The order of 2 forms of CHBeN, by two-sided energy bounds

A. HBeCN is linear, in the order H–Be–C–N along z. It has Be–H = 1.32 Å, Be–C = 1.66 Å and C–N = 1.16 Å. Its state is the lowest ¹A₁ in C₂v, from 5σ² 6σ² 7σ² 1π⁴.
B. HBeNC is linear, in the order H–Be–N–C along z. It has Be–H = 1.32 Å, Be–N = 1.53 Å and N–C = 1.18 Å. Its state is the lowest ¹A₁ in C₂v, from 5σ² 1π⁴ 6σ² 7σ².

At each geometry Ĥ is the Coulomb Hamiltonian of 10 electrons (8 more are frozen) in 10 orbitals: the highest occupied orbitals of restricted Hartree–Fock in cc-pVTZ, and the virtual combinations that complete the ANO-RCC-MB space by largest overlap, less the highest 2. Its rounded integrals define a finite-basis problem, not the continuum one. Bound the energy differences, in mEh, from k Lanczos steps on each Hartree–Fock (HF) determinant. Bounds are rounded outwards. Widths are taken from the printed bounds; other table entries, intermediate steps and diagnostics use unrounded values.

As exceptions, Ritz differences, bounds on differences and percentages based on them come from bounds that are already rounded. The percentage after “at least” is rounded down.

Count each spectrum from its own HF energy (−107.569 Eh for A), so that the first Lanczos element is a₁ = 0. Later diagonal elements are a_k, and off-diagonal ones b_k. β is the second level rounded down, proved by an untimed Cholesky factorization of the whole matrix with its lowest state lifted. Percentages are the largest uncertified weights of excitations.
form | HF energy | states | second level | β | largest part of b₁² | b₁ | a₂ | b₂
A | 0 | 4984 | 85% 1π → 2π | 196 | 52% 1π² → 3π² | 357.76 | 1353.79 | 510.60
B | −17.63971 | 4984 | 79% 1π → 2π | 224 | 56% 1π² → 3π² | 323.13 | 1395.74 | 618.58

The lowest Ritz value U is an upper bound, and Temple's U − σ²/(β − U) a lower one. Lehmann's, the best from the same moments, is the lowest level after adding the diagonal element that makes β an eigenvalue. Take k = 2. For B, U = 1395.74/2 − √(1395.74²/4 + 323.13²) ≈ −71.18, with the residual σ = 618.58×71.18/√(323.13² + 71.18²) = 133.07, so Temple gives −71.18 − 133.07²/295.18 ≈ −131.2. Lehmann's extra element is 224 + 618.58²/(1395.74 − 224 + 323.13²/224) = 457.6, which gives −121.9. For A, U = 1353.79/2 − √(1353.79²/4 + 357.76²) ≈ −88.73, with the residual σ = 510.60×88.73/√(357.76² + 88.73²) = 122.91, so Temple gives −88.73 − 122.91²/284.73 ≈ −141.8. Lehmann's extra element is 196 + 510.60²/(1353.79 − 196 + 357.76²/196) = 340.0, which gives −135.9.

To enclose the difference between A and B (uncertified, 0.7148), start from that of the HF energies, add a bound on the first one's correlation energy, and subtract the opposite bound on the second's. The correlation energies shown use Lehmann's bound:
k | ms | correlation, B | correlation, A | Ritz difference (no bound) | Temple | Lehmann | width/difference
1 | 63 | [−466.2, 0] | [−653.1, 0] | 17.6 | [−635.5, 483.9] | [−635.5, 483.9] | 1600
2 | 130 | [−121.9, −71.1] | [−135.9, −88.7] | 0.04 | [−53.1, 60.2] | [−47.2, 50.9] | 140
3 | 190 | [−89.0, −79.1] | [−104.6, −96.4] | 0.34 | [−10.1, 13.3] | [−7.9, 10.3] | 25
4 | 260 | [−84.2, −80.9] | [−100.5, −97.9] | 0.64 | [−3.5, 6.2] | [−2.0, 4.0] | 8.4
6 | 390 | [−82.11, −81.71] | [−98.98, −98.66] | 0.69 | [0.12, 1.41] | [0.36, 1.09] | 1.0
8 | 520 | [−81.878, −81.826] | [−98.808, −98.755] | 0.71 | [0.608, 0.803] | [0.657, 0.763] | 0.15
10 | 650 | [−81.852, −81.841] | [−98.777, −98.768] | 0.71 | [0.697, 0.737] | [0.703, 0.724] | 0.029
12 | 770 | [−81.847, −81.845] | [−98.772, −98.770] | 0.71 | [0.711, 0.719] | [0.712, 0.717] | 0.0070

Against the uncertified −81.85 and −98.77, the printed upper bounds at k = 4 are off by 0.95 and 0.87, which cancel to 0.08 in their difference. In the enclosure they add, along with Lehmann's 2.35 and 1.73, to 5.9 before its own rounding. The first row to prove that A lies above B is k = 6. Correlation within this space lowers the difference by at least 95%.

form | largest weights (uncertified) | correlation, k = 12 | above B | kJ/mol | CCSD(T), kJ/mol
A | 92% RHF and 3.2% 1π² → 3π² | [−98.772, −98.770] | [0.712, 0.717] | [1.86, 1.89] | 15.1
B | 93% RHF and 2.9% 1π² → 3π² | [−81.847, −81.845] | 0 | 0 | 0

No other symmetry of the same spin in this space falls below these bounds. The last column, uncertified, correlates the valence electrons in all of cc-pVTZ. It puts A 705% above the middle of its interval, an effect of the small space that the bounds do not cover.